Four electrons on a ring with a sideways force

Four electrons (ħ = m = 1) move in the continuum on a ring of circumference 4, with −2 ≤ x ≤ 2, in the potential v(x) = −cos(πx/2). They have the softened Coulomb repulsion w(r) = 1/√(r² + 0.0625) along the chord r = (4/π)|sin(πΔx/4)|. E is the lowest singlet without flux. What does a flux Φ of half a quantum do?

Bounds, including those on w and one-electron levels, are rounded outwards (lower ones down, upper ones up). Gaps come from the printed numbers.

The lowest one-electron levels are:
Φ | orbital | free wavenumber | energy to first order in v | certified at least
0 | 1 | 0 | 0 + 0 | −0.330
0 | 2, 3 | ±(1/2)π | 1.234 + 0 ± 0 | 1.166, 1.494
0 | 4, 5 | ±π | 4.935 + 0 ± 0 | 4.961, 4.962
0 | 6, 7 | ±(3/2)π | 11.103 + 0 ± 0 | 11.114, 11.114
½ | 1, 2 | ±(1/4)π | 0.308 + 0 ± 0.500 | −0.275, 0.686
½ | 3, 4 | ±(3/4)π | 2.776 + 0 ± 0 | 2.807, 2.846
Dropping w gives E ≥ −2 × 0.330 + 2 × 1.166 = 1.672, and w ≥ w(4/π) ≥ 0.770 for each of six pairs raises that to 6.292.

A preliminary trial state gives E ≤ 9.84. Bazley's inequality w ≥ P[P(w + c)⁻¹P]⁻¹P − c holds for any projection P and shift c > 0. If P keeps the orbital products with energy under the cutoff 9.84 + 6c, all others stay at or above 9.84, and a finite matrix gives the bound. Projected singly, the pairs in the orbitals (1,1,2,2), even or odd under exchange, would trade means for harmonic means:
pair | number | ⟨w⟩ | 1/⟨1/(w + 0.5)⟩ − 0.5
(1,1) even | 1 | 1.849 | 1.495
(1,2) odd | 3 | 1.538 − 0.501 ≈ 1.037 | 0.977
(1,2) even | 1 | 1.538 + 0.501 ≈ 2.039 | 1.688
(2,2) even | 1 | 1.656 | 1.281
First order is about 1.672 + 1.849 + 3 × 1.037 + 2.039 + 1.656 ≈ 10.327. The cutoff 12.84 keeps 44 singlets and gives 9.665.

Rayleigh–Ritz gives upper bounds, and gaps are relative to w's effect, 8.15.
c | cutoff | states | lower | upper | gap | time
0.5 | 12.84 | 44 | 9.66 | 9.86 | 2.5% | 50 ms
2 | 21.84 | 119 | 9.777 | 9.829 | 0.64% | 60 ms
5 | 39.84 | 414 | 9.812 | 9.823 | 0.13% | 0.13 s
10 | 69.84 | 1292 | 9.8196 | 9.8212 | 0.020% | 1.1 s
At the fixed cutoff 39.84, c = 0.25 gives 9.7915, c = 2.5 gives 9.8065, c = 5 gives 9.8120 and c = 5.5 gives only the omitted states' 39.84 − 6 × 5.5 = 6.84. Altogether 9.8196 ≤ E ≤ 9.8212.

The same method encloses the other states.
state | bound without w | main orbitals and weight | lower | upper | minus E
lowest triplet at Φ = 0 | 2.000 | (1,1,2,3), 96% | 9.5956 | 9.5998 | [−0.2256, −0.2198]
lowest quintet at Φ = 0 | 7.291 | (1,2,3,4), over 99% | 13.90186 | 13.90214 | [4.08066, 4.08254]
lowest singlet at Φ = ½ | 0.822 | (1,1,2,2), 94% | 8.6771 | 8.6786 | [−1.1441, −1.1410]
lowest triplet at Φ = ½ | 2.943 | (1,1,2,3), 94% | 10.5911 | 10.5957 | [0.7699, 0.7761]
lowest quintet at Φ = ½ | 6.064 | (1,2,3,4), over 99% | 12.67349 | 12.67377 | [2.85229, 2.85417]
The flux lowers the ground state by between 0.9170 and 0.9227. The ground state is a triplet at Φ = 0 and a singlet at Φ = ½.

Other repulsions give:
w | ground state at Φ = 0 | at Φ = ½ | shift
0.1/√(r² + 0.0625) | singlet [2.53376, 2.53389] | singlet [1.63694, 1.63705] | [−0.89695, −0.89671]
0.25/√(r² + 0.0625) | singlet [3.80176, 3.80243] | singlet [2.84173, 2.84230] | [−0.96070, −0.95946]
0.5/√(r² + 0.0625) | triplet [5.8455, 5.8491] | singlet [4.8179, 4.8198] | [−1.0312, −1.0257]
1.5/√(r² + 0.0625) | triplet [13.2617, 13.2716] | singlet [12.4282, 12.4382] | [−0.8434, −0.8235]